A correlation in the attractive lattice gas on the ruby lattice

The infinite ruby lattice has sites A to F in each cell (x,y). The bonds are A–B, A–C, A–D(−1,0), A–E(0,−1), B–C, B–D, B–F(0,−1), C–E, C–F(−1,0), D–E, D–F, E–F and their translates, where a bare letter means cell 0. Each site holds n = 0 or 1 particles. The Boltzmann weight has a factor 3^(nᵢnⱼ) for each bond and (1/6)^nᵢ for each site. Bound ⟨nᵢnⱼ⟩ on sites B and C, averaged over the lattice's symmetries, in any periodic Gibbs state.

Bounds are rounded outwards (lower ones down, upper ones up), and the gaps between them come from the printed numbers.

Averaging over lattice symmetries keeps a state Gibbs. In a Gibbs state any finite set of free sites has Boltzmann probabilities given its boundary (the Dobrushin–Lanford–Ruelle equations), but the boundary's distribution is unknown. So any quantity's average lies between its least and greatest conditional mean, and terms that average to zero by symmetry may be added to it first. The tables give these conditional means, with one boundary state for each distinct row of means, and in each ⟨X⟩ is the wanted average.

Let site 0 = A be free, with the boundary 1 = B, 2 = C, 3 = D(−1,0), 4 = E(0,−1). Take X = (n₀n₁ + n₀n₂)/2, Y = n₀, V = (n₁ + n₂ + n₃ + n₄)/4 and W = (n₃ + n₄)/2. By symmetry ⟨Y⟩ = ⟨V⟩ and ⟨Y⟩ = ⟨W⟩.
boundary | odds 0:1 | X | Y | V | W | X + (53/9)(Y − V) − (1/3)(Y − W) | X + (22/7)(Y − V) − (9/11)(Y − W)
0000 | 6:1 | 0 | 1/7 | 0 | 0 | 0.794 | 0.332
0001 | 2:1 | 0 | 1/3 | 1/4 | 1/2 | 59/108 | 0.398
0011 | 2:3 | 0 | 3/5 | 1/2 | 1 | 0.722 | 0.642
0100 | 2:1 | 1/6 | 1/3 | 1/4 | 0 | 59/108 | 0.156
0101 | 2:3 | 3/10 | 3/5 | 1/2 | 1/2 | 0.856 | 0.532
0111 | 2:9 | 9/22 | 9/11 | 3/4 | 1 | 0.871 | 654/847
1100 | 2:3 | 3/5 | 3/5 | 1/2 | 0 | 0.989 | 0.423
1101 | 2:9 | 9/11 | 9/11 | 3/4 | 1/2 | 1.114 | 654/847
1111 | 2:27 | 27/29 | 27/29 | 1 | 1 | 0.548 | 0.771
X + (53/9)(Y − V) − (1/3)(Y − W) is least at 0001 and 0100, so ⟨X⟩ ≥ 59/108. X + (22/7)(Y − V) − (9/11)(Y − W) is greatest at 0111 and 1101, so ⟨X⟩ ≤ 654/847.

Let sites 0 = D(−1,0) and 1 = A be free, with the boundary 2 = B(−1,0), 3 = E(−1,0), 4 = F(−1,0), 5 = B, 6 = C, 7 = E(0,−1). Take X = (n₀n₃ + n₁n₅)/2, Y = (n₀ + n₁)/2, V = (n₂ + n₃ + n₄ + n₅ + n₆ + n₇)/6 and W = (n₃ + n₅)/2. By symmetry ⟨Y⟩ = ⟨V⟩ and ⟨Y⟩ = ⟨W⟩.
boundary | odds 00:01:10:11 | X | Y | V | W | X + (18/5)(Y − V) + (7/18)(Y − W) | X + (14/11)(Y − V) + (4/5)(Y − W)
000000 | 12:2:2:1 | 0 | 3/17 | 0 | 0 | 0.704 | 0.366
000001 | 12:6:2:3 | 0 | 7/23 | 1/6 | 0 | 0.614 | 0.419
000011 | 12:18:2:9 | 0 | 19/41 | 1/3 | 0 | 0.649 | 0.536
000100 | 12:6:2:3 | 9/46 | 7/23 | 1/6 | 1/2 | 0.615 | 0.214
000101 | 12:18:2:9 | 27/82 | 19/41 | 1/3 | 1/2 | 0.783 | 0.466
000111 | 12:54:2:27 | 81/190 | 11/19 | 1/2 | 1/2 | 0.741 | 0.590
001001 | 4:2:2:3 | 0 | 5/11 | 1/3 | 0 | 0.613 | 0.518
001011 | 4:6:2:9 | 0 | 13/21 | 1/2 | 0 | 0.669 | 0.647
001100 | 4:2:2:3 | 5/22 | 5/11 | 1/3 | 1/2 | 0.646 | 0.345
001101 | 4:6:2:9 | 5/14 | 13/21 | 1/2 | 1/2 | 0.832 | 0.604
001111 | 4:18:2:27 | 15/34 | 37/51 | 2/3 | 1/2 | 0.741 | 0.696
010011 | 4:6:2:9 | 11/42 | 13/21 | 1/2 | 1/2 | 0.737 | 0.509
010100 | 4:2:2:3 | 5/11 | 5/11 | 1/3 | 1 | 0.679 | 0.172
010101 | 4:6:2:9 | 13/21 | 13/21 | 1/2 | 1 | 0.899 | 0.466
010111 | 4:18:2:27 | 37/51 | 37/51 | 2/3 | 1 | 0.831 | 0.581
011011 | 4:6:6:27 | 33/86 | 33/43 | 2/3 | 1/2 | 0.851 | 0.726
011101 | 4:6:6:27 | 33/43 | 33/43 | 2/3 | 1 | 1.040 | 0.710
011111 | 4:18:6:81 | 93/109 | 93/109 | 5/6 | 1 | 0.868 | 0.761
101011 | 4:6:6:27 | 0 | 33/43 | 2/3 | 0 | 0.661 | 0.742
101111 | 4:18:6:81 | 99/218 | 93/109 | 5/6 | 1/2 | 0.663 | 0.7620
111111 | 4:18:18:243 | 261/283 | 261/283 | 1 | 1 | 0.61217 | 0.761
X + (18/5)(Y − V) + (7/18)(Y − W) is least at 111111, so ⟨X⟩ ≥ 0.6121. X + (14/11)(Y − V) + (4/5)(Y − W) is greatest at 101111, so ⟨X⟩ ≤ 0.7620.

Let sites 0 = A, 1 = B and 2 = C be free, with the boundary 3 = D(−1,0), 4 = E(0,−1), 5 = D, 6 = F(0,−1), 7 = E, 8 = F(−1,0). Take X = (n₀n₁ + n₀n₂ + n₁n₂)/3, Y = (n₀ + n₁ + n₂)/3, V = (n₃ + n₄ + n₅ + n₆ + n₇ + n₈)/6 and W = (n₃n₈ + n₄n₆ + n₅n₇)/3. By symmetry ⟨Y⟩ = ⟨V⟩ and ⟨X⟩ = ⟨W⟩.
boundary | odds 000:001:010:011:100:101:110:111 | X | Y | V | W | X + (17/6)(Y − V) − (4/9)(X − W) | X + (15/13)(Y − V) − (1/10)(X − W)
000000 | 24:4:4:2:4:2:2:3 | 1/9 | 11/45 | 0 | 0 | 0.754 | 0.382
000001 | 24:12:4:6:4:6:2:9 | 41/201 | 25/67 | 1/6 | 0 | 0.698 | 0.422
000011 | 24:36:4:18:4:18:2:27 | 17/57 | 67/133 | 1/3 | 0 | 2329/3591 | 0.465
000101 | 24:12:12:18:4:6:6:27 | 37/109 | 169/327 | 1/3 | 0 | 0.708 | 0.517
000111 | 24:36:12:54:4:18:6:81 | 107/235 | 451/705 | 1/2 | 0 | 0.649 | 0.571
001010 | 24:12:12:18:4:6:6:27 | 37/109 | 169/327 | 1/3 | 1/3 | 0.857 | 0.551
001011 | 24:36:12:54:4:18:6:81 | 107/235 | 451/705 | 1/2 | 1/3 | 0.797 | 0.604
001111 | 24:36:36:162:4:18:18:243 | 309/541 | 0.740 | 2/3 | 1/3 | 0.673 | 0.632
010101 | 8:4:4:6:4:6:6:27 | 33/65 | 43/65 | 1/2 | 1/3 | 0.888 | 0.677
010111 | 8:12:4:18:4:18:6:81 | 95/151 | 347/453 | 2/3 | 1/3 | 0.779 | 0.714
011001 | 8:4:4:6:4:6:6:27 | 33/65 | 43/65 | 1/2 | 0 | 0.740 | 0.643
011110 | 8:4:12:18:4:6:18:81 | 95/151 | 347/453 | 2/3 | 2/3 | 0.927 | 0.7475
011111 | 8:12:12:54:4:18:18:243 | 91/123 | 0.84643 | 5/6 | 2/3 | 0.744 | 0.74763
111111 | 8:12:12:54:12:54:54:729 | 783/935 | 849/935 | 1 | 1 | 0.649 | 0.7476
X + (17/6)(Y − V) − (4/9)(X − W) is least at 000011, so ⟨X⟩ ≥ 2329/3591. X + (15/13)(Y − V) − (1/10)(X − W) is greatest at 011111, so ⟨X⟩ ≤ 0.7477.

Using every such identity gives a linear program for the boundary states' probabilities. Each row below adds one set of free sites, which replaces any that it contains. Gaps are relative to |⟨nᵢnⱼ⟩|, which is 0.727 at the last row's midpoint.
region added | unknowns | ⟨nᵢnⱼ⟩ ≥ | ⟨nᵢnⱼ⟩ ≤ | gap | time
each single site | 10 | 0.547 | 0.768 | 30% | <0.01 s
A, B | 20 | 0.662 | 0.746 | 12% | <0.01 s
D(−1,0), A | 56 | 0.676 | 0.741 | 8.9% | 0.02 s
A, B, C | 52 | 0.679 | 0.739 | 8.3% | 0.01 s
E(0,−1), A, B | 80 | 0.689 | 0.737 | 6.6% | 0.03 s
E(0,−1), F(0,−1), A, B | 40 | 0.689 | 0.737 | 6.6% | 0.01 s
D(−1,0), F(−1,0), A, B, C | 72 | 0.710 | 0.733 | 3.2% | 0.02 s
D(−1,0), E(−1,0), F(−1,0), A, B, C | 76 | 0.711 | 0.733 | 3.0% | 0.04 s
B(−1,0), C(−1,0), D(−1,0), E(−1,0), F(−1,0), A, C | 212 | 0.7223 | 0.7294 | 0.98% | 0.3 s
D(0,−1), E(0,−1), F(0,−1), A(1,−1), B(1,−1), C(1,−1), A, B | 512 | 0.7240 | 0.7290 | 0.69% | 3 s

In row 8, the range is [0.208, 0.809] from one region and its own symmetries alone, [0.682, 0.740] with identities between single sites and [0.711, 0.733] with those between pairs. The largest shifts, in total variation, that each neighbour alone can cause in a site's distribution sum to as much as 4×4/15 ≈ 1.07, so Dobrushin's criterion does not apply. With the weight 3^(nᵢnⱼ) changed to w^(nᵢnⱼ), row 8 gives [0.047, 0.048] at w = 3/2, [0.116, 0.122] at w = 2, [0.977, 0.979] at w = 5 and [0.996, 0.997] at w = 8.